Stretching zero-point energy of propionamide

Consider the 7 bonds to hydrogen of propionamide (SMILES CCC(N)=O), with the dihedral O–C–C–C near 0°, leaving out all other motion: 1 and 2 are C–H (1.105 Å, a = 1.96 Å⁻¹); 3 is C–H (1.101 Å, a = 1.94 Å⁻¹); 4 and 5 are C–H (1.100 Å, a = 1.93 Å⁻¹); 6 is N–H (1.011 Å, a = 2.13 Å⁻¹); 7 is N–H (1.013 Å, a = 2.12 Å⁻¹). With Δrᵢ a bond's extension and aᵢ its Morse parameter, let xᵢ = aᵢΔrᵢ ∈ ℝ, pᵢ = −i∂/∂xᵢ and yᵢ = 1 − exp(−xᵢ). Wilson's kinetic matrix and B3LYP/def2-SVP force constants, rounded and without couplings under 0.4%, give symmetric matrices g and f. In cm⁻¹, H = p·gp + y·fy, with

p·gp = 69.7(p₁² + p₂²) + 68.2p₃² + 67.5(p₄² + p₅²) + 81.3p₆² + 80.6p₇² − 2.9p₁p₂ − 3.3(p₃p₄ + p₃p₅) − 3.1p₄p₅ − 5.3p₆p₇,
y·fy = 33500(y₁² + y₂²) + 35400y₃² + 36100(y₄² + y₅²) + 41500y₆² + 41600y₇² + 520y₁y₂ + 320(y₃y₄ + y₃y₅) + 350y₄y₅ − 560y₆y₇.

Bound its lowest eigenvalue E. All claims are about this model, not about experiment.

Bounds, including any figure marked "at least", are rounded outwards (lower ones down, upper ones up); within lower bounds, ε and d·η/2 are rounded up, and the bonds' energies down. The percentages below come from the printed numbers.

Uncoupled, each bond would be a Morse oscillator with energy √(gᵢᵢfᵢᵢ) − gᵢᵢ/4, in all 2·1510.629 + 1536.745 + 2·1544.134 + 1816.507 + 1810.959 = 11273.737. Since |2gᵢⱼpᵢpⱼ| ≤ ε(gᵢᵢpᵢ² + gⱼⱼpⱼ²) for ε = |gᵢⱼ|/√(gᵢᵢgⱼⱼ), and likewise for f, paying for the cross terms leaves the shares (0.979, 0.979, 0.95, 0.952, 0.952, 0.967, 0.967) of the gᵢᵢ and (0.992, 0.992, 0.99, 0.99, 0.99, 0.993, 0.993) of the fᵢᵢ. So E ≥ 2·1488.8 + 1490.66 + 2·1499.38 + 1780.28 + 1774.84 = 11022.14, and with one quantum in bond 1 the next level is at least 13897.4.

Completing a square with any vector field F(x) gives p·gp ≥ div F − F·g⁻¹F. Take F = N(y − η) for a matrix N with diagonal d, so that div F = Σdᵢ(1 − yᵢ), and put η = f⁻¹d/2. What remains is a quadratic form, and

E ≥ tr N − d·η/2 whenever f − Nᵀg⁻¹N ⪰ 0.

For N = diag(1517.9, 1517.9, 1522.2, 1530.7, 1530.7, 1800.4, 1794.7) that matrix has the pivots 429, 2.91, 1380, 999, 9.34, 1590, 5.87, and E ≥ 11214.5 − 121.65. The choice N = √(gf) makes the matrix vanish. Its trace is half the sum of the harmonic frequencies 3035.9, 3055.1, 3075.7, 3144.6, 3150.0, 3595.0, 3740.3, which before their rounding is at least 11398.284. It has d = (1527.90, 1527.90, 1553.47, 1560.69, 1560.69, 1836.68, 1830.95) and η = (0.0226, 0.0226, 0.0217, 0.0214, 0.0214, 0.0223, 0.0222), whose unrounded values give d·η/2 ≤ 125.634.

From above, take the product of exp(−bᵢ(1 − mᵢ)xᵢ + bᵢyᵢ), with b = (21.92, 21.92, 22.78, 23.13, 23.13, 22.59, 22.72) and means ⟨y⟩ = m = (0.0226, 0.0226, 0.0218, 0.0214, 0.0214, 0.0223, 0.0222). Its energy is 5574.12 (kinetic) + 5574.38 (variances) + 125.70 (m·fm). Ritz's method multiplies it by polynomials in y. Each distance below is to the best opposite bound, 11272.662279 or 11272.662281, relative to the anharmonic correction 125.634.

method | bound | distance | time
N diagonal | ≥ 11092.85 | 143% | 40 ms
N on bonds that meet (17 entries) | ≥ 11272.650 | 0.0098% | 30 ms
N full (49 entries) | ≥ 11272.650 | 0.0098% | 10 ms
degree 0 (1 function) | ≤ 11274.2 | 1.2% | 40 ms
degree 2 (36 functions) | ≤ 11272.686 | 0.019% | 40 ms
degree 4 (330 functions) | ≤ 11272.662316 | 2.9×10⁻⁵% | 60 ms
degree 6 (1716 functions) | ≤ 11272.662281 | 1.6×10⁻⁶% | 500 ms

Temple's inequality, with the variance 0.002298 at degree 6 and the next level's bound 13897.4, gives E ≥ 11272.662279. That beats the full N. So 11272.662279 ≤ E ≤ 11272.662281 for propionamide, and the uncoupled value is too high by at least 1.0.

Forcing some entries of N to zero, and maximizing its trace again, shows what the 5 kinds of pair with the largest |NᵢⱼNⱼᵢ| are worth; the loss is the fall in the lower bound. Couplings are relative to the geometric mean of the diagonal, and the correlation of the y's is the Ritz state's.

pairs | bonds | in g | in f | correlation | loss
(6,7) | N–H, N–H | −0.033 | −0.007 | −0.013 | 71
(3,4) (3,5) | C–H, C–H | −0.024 | 0.004 | −0.014 | 43
(4,5) | C–H, C–H | −0.023 | 0.005 | −0.014 | 28
(1,2) | C–H, C–H | −0.021 | 0.008 | −0.014 | 19
(1,3) (2,3) | C–H, C–H | 0 | 0 | 0.000 | <0.3

For other masses, recalculate the full N, and the Ritz value at degree 6 with b and m adapted to the new g. A deuteron on bond 1 makes g₁₁ = 37.6 and 10874.760 ≤ E ≤ 10874.773. A deuteron on bond 3 makes g₃₃ = 36.75 and 10866.940 ≤ E ≤ 10866.954. A deuteron on bond 4 makes g₄₄ = 36.37 and 10864.907 ≤ E ≤ 10864.921. A deuteron on bond 6 makes g₆₆ = 43.39 and 10787.018 ≤ E ≤ 10787.032. A deuteron on bond 7 makes g₇₇ = 43.04 and 10788.840 ≤ E ≤ 10788.854. In this model deuterium therefore prefers bond 6 (N–H), by at least 1.8 cm⁻¹.

Gaps and ratios use the printed bounds unless stated. Intermediate decimals and uncertified values are each rounded from full precision. The final lower bound is from Temple's inequality.